Frustration among seven commuting Pauli strings on three qubits

Each site has a spin ½ with Pauli matrices X, Y, Z, and a string is a product of these. Using the relations among its commuting terms, find the lowest eigenvalue E₀ of
  (a) H = −5Z₁X₂ + 3Z₁X₃ − 2X₂X₃ − 2X₁Y₂Y₃ − 3X₁Z₂Z₃ − 2Y₁Z₂Y₃ + 2Y₁Y₂Z₃
  (b) H = −3X₁Z₂ − 2X₁X₃ − 4Z₂X₃ − 3Y₁X₂Y₃ + 2Z₁X₂Z₃ − 3Y₁Y₂Z₃ + 2Z₁Y₂Y₃
  (c) H = Z₁Z₂ − Z₁Z₃ − Z₂Z₃ − X₁X₂X₃ − Y₁Y₂X₃ − Y₁X₂Y₃ − X₁Y₂Y₃
  (d) H = −4Y₁Z₂ + 5Y₁X₃ − 5Z₂X₃ − 5Z₁X₂Z₃ − 4X₁Y₂Z₃ + 4X₁X₂Y₃ + 5Z₁Y₂Y₃

(a) Give each string the sign that H favours: g₁ = Z₁X₂, g₂ = −Z₁X₃, g₃ = X₂X₃, g₄ = X₁Y₂Y₃, g₅ = X₁Z₂Z₃, g₆ = Y₁Z₂Y₃, g₇ = −Y₁Y₂Z₃. With the projectors uₖ = (1 − gₖ)/2,
  H = −19 + 10u₁ + 6u₂ + 4u₃ + 4u₄ + 6u₅ + 4u₆ + 4u₇.

Where a product is −1, at least one factor is −1. Among the frustrated products are
  g₁g₂g₃ = (−X₂X₃)(X₂X₃) = −1, so u₁ + u₂ + u₃ ≥ 1
  g₁g₄g₆ = (−Y₁Z₂Y₃)(Y₁Z₂Y₃) = −1, so u₁ + u₄ + u₆ ≥ 1
  g₁g₅g₇ = (Y₁Y₂Z₃)(−Y₁Y₂Z₃) = −1, so u₁ + u₅ + u₇ ≥ 1
  g₂g₅g₆ = (−Y₁Z₂Y₃)(Y₁Z₂Y₃) = −1, so u₂ + u₅ + u₆ ≥ 1
  g₃g₄g₅ = (−X₁Z₂Z₃)(X₁Z₂Z₃) = −1, so u₃ + u₄ + u₅ ≥ 1
With weights 3, 3, 4, 1 and 1 they add up to 10u₁ + 4u₂ + 4u₃ + 4u₄ + 6u₅ + 4u₆ + 4u₇ ≥ 12. No coefficient exceeds H's, so E₀ ≥ −19 + 12 = −7.

The strings g₁, g₂ and g₄ are independent, so some state has g₁ = g₂ = g₄ = 1. In it
  g₃ = −g₁g₂ = −1
  g₅ = g₁g₂g₄ = 1
  g₆ = −g₁g₄ = −1
  g₇ = −g₂g₄ = −1
It pays for g₃, g₆ and g₇, and has energy −19 + 4 + 4 + 4 = −7. The bounds meet, so E₀ = −7.

(b) Let g₁ = X₁Z₂, g₂ = X₁X₃, g₃ = Z₂X₃, g₄ = Y₁X₂Y₃, g₅ = −Z₁X₂Z₃, g₆ = Y₁Y₂Z₃, g₇ = −Z₁Y₂Y₃. Then
  H = −19 + 6u₁ + 4u₂ + 8u₃ + 6u₄ + 4u₅ + 6u₆ + 4u₇.

Among the frustrated products are
  g₁g₅g₆ = (−Y₁Y₂Z₃)(Y₁Y₂Z₃) = −1, so u₁ + u₅ + u₆ ≥ 1
  g₃g₄g₆ = (−Y₁Y₂Z₃)(Y₁Y₂Z₃) = −1, so u₃ + u₄ + u₆ ≥ 1
With weights 4 and 2 they add up to 4u₁ + 2u₃ + 2u₄ + 4u₅ + 6u₆ ≥ 6, so E₀ ≥ −19 + 6 = −13.

The strings g₁, g₂ and g₄ are independent, so some state has g₁ = g₂ = g₄ = 1. In it
  g₃ = g₁g₂ = 1
  g₅ = g₂g₄ = 1
  g₆ = −g₁g₂g₄ = −1
  g₇ = g₁g₄ = 1
It pays for g₆, and has energy −19 + 6 = −13. The bounds meet, so E₀ = −13.

(c) Let g₁ = −Z₁Z₂, g₂ = Z₁Z₃, g₃ = Z₂Z₃, g₄ = X₁X₂X₃, g₅ = Y₁Y₂X₃, g₆ = Y₁X₂Y₃, g₇ = X₁Y₂Y₃. Then
  H = −7 + 2u₁ + 2u₂ + 2u₃ + 2u₄ + 2u₅ + 2u₆ + 2u₇.

Among the frustrated products are
  g₁g₂g₃ = (−Z₂Z₃)(Z₂Z₃) = −1, so u₁ + u₂ + u₃ ≥ 1
  g₁g₆g₇ = (−X₁Y₂Y₃)(X₁Y₂Y₃) = −1, so u₁ + u₆ + u₇ ≥ 1
  g₂g₄g₆ = (−Y₁X₂Y₃)(Y₁X₂Y₃) = −1, so u₂ + u₄ + u₆ ≥ 1
  g₃g₄g₇ = (−X₁Y₂Y₃)(X₁Y₂Y₃) = −1, so u₃ + u₄ + u₇ ≥ 1
With weights 1, 1, 1 and 1 they add up to 2u₁ + 2u₂ + 2u₃ + 2u₄ + 2u₆ + 2u₇ ≥ 4, so E₀ ≥ −7 + 4 = −3.

The strings g₁, g₂ and g₄ are independent, so some state has g₁ = g₂ = g₄ = 1. In it
  g₃ = −g₁g₂ = −1
  g₅ = g₁g₄ = 1
  g₆ = −g₂g₄ = −1
  g₇ = g₁g₂g₄ = 1
It pays for g₃ and g₆, and has energy −7 + 2 + 2 = −3. The bounds meet, so E₀ = −3.

(d) Let g₁ = Y₁Z₂, g₂ = −Y₁X₃, g₃ = Z₂X₃, g₄ = Z₁X₂Z₃, g₅ = X₁Y₂Z₃, g₆ = −X₁X₂Y₃, g₇ = −Z₁Y₂Y₃. Then
  H = −32 + 8u₁ + 10u₂ + 10u₃ + 10u₄ + 8u₅ + 8u₆ + 10u₇.

Among the frustrated products are
  g₁g₂g₃ = (−Z₂X₃)(Z₂X₃) = −1, so u₁ + u₂ + u₃ ≥ 1
  g₁g₄g₅ = (−X₁Y₂Z₃)(X₁Y₂Z₃) = −1, so u₁ + u₄ + u₅ ≥ 1
  g₂g₅g₇ = (Z₁Y₂Y₃)(−Z₁Y₂Y₃) = −1, so u₂ + u₅ + u₇ ≥ 1
  g₃g₄g₇ = (Z₁Y₂Y₃)(−Z₁Y₂Y₃) = −1, so u₃ + u₄ + u₇ ≥ 1
With weights 5, 3, 5 and 5 they add up to 8u₁ + 10u₂ + 10u₃ + 8u₄ + 8u₅ + 10u₇ ≥ 18, so E₀ ≥ −32 + 18 = −14.

The strings g₁, g₂ and g₄ are independent, so some state has g₁ = g₂ = g₄ = 1. In it
  g₃ = −g₁g₂ = −1
  g₅ = −g₁g₄ = −1
  g₆ = g₂g₄ = 1
  g₇ = g₁g₂g₄ = 1
It pays for g₃ and g₅, and has energy −32 + 10 + 8 = −14. The bounds meet, so E₀ = −14.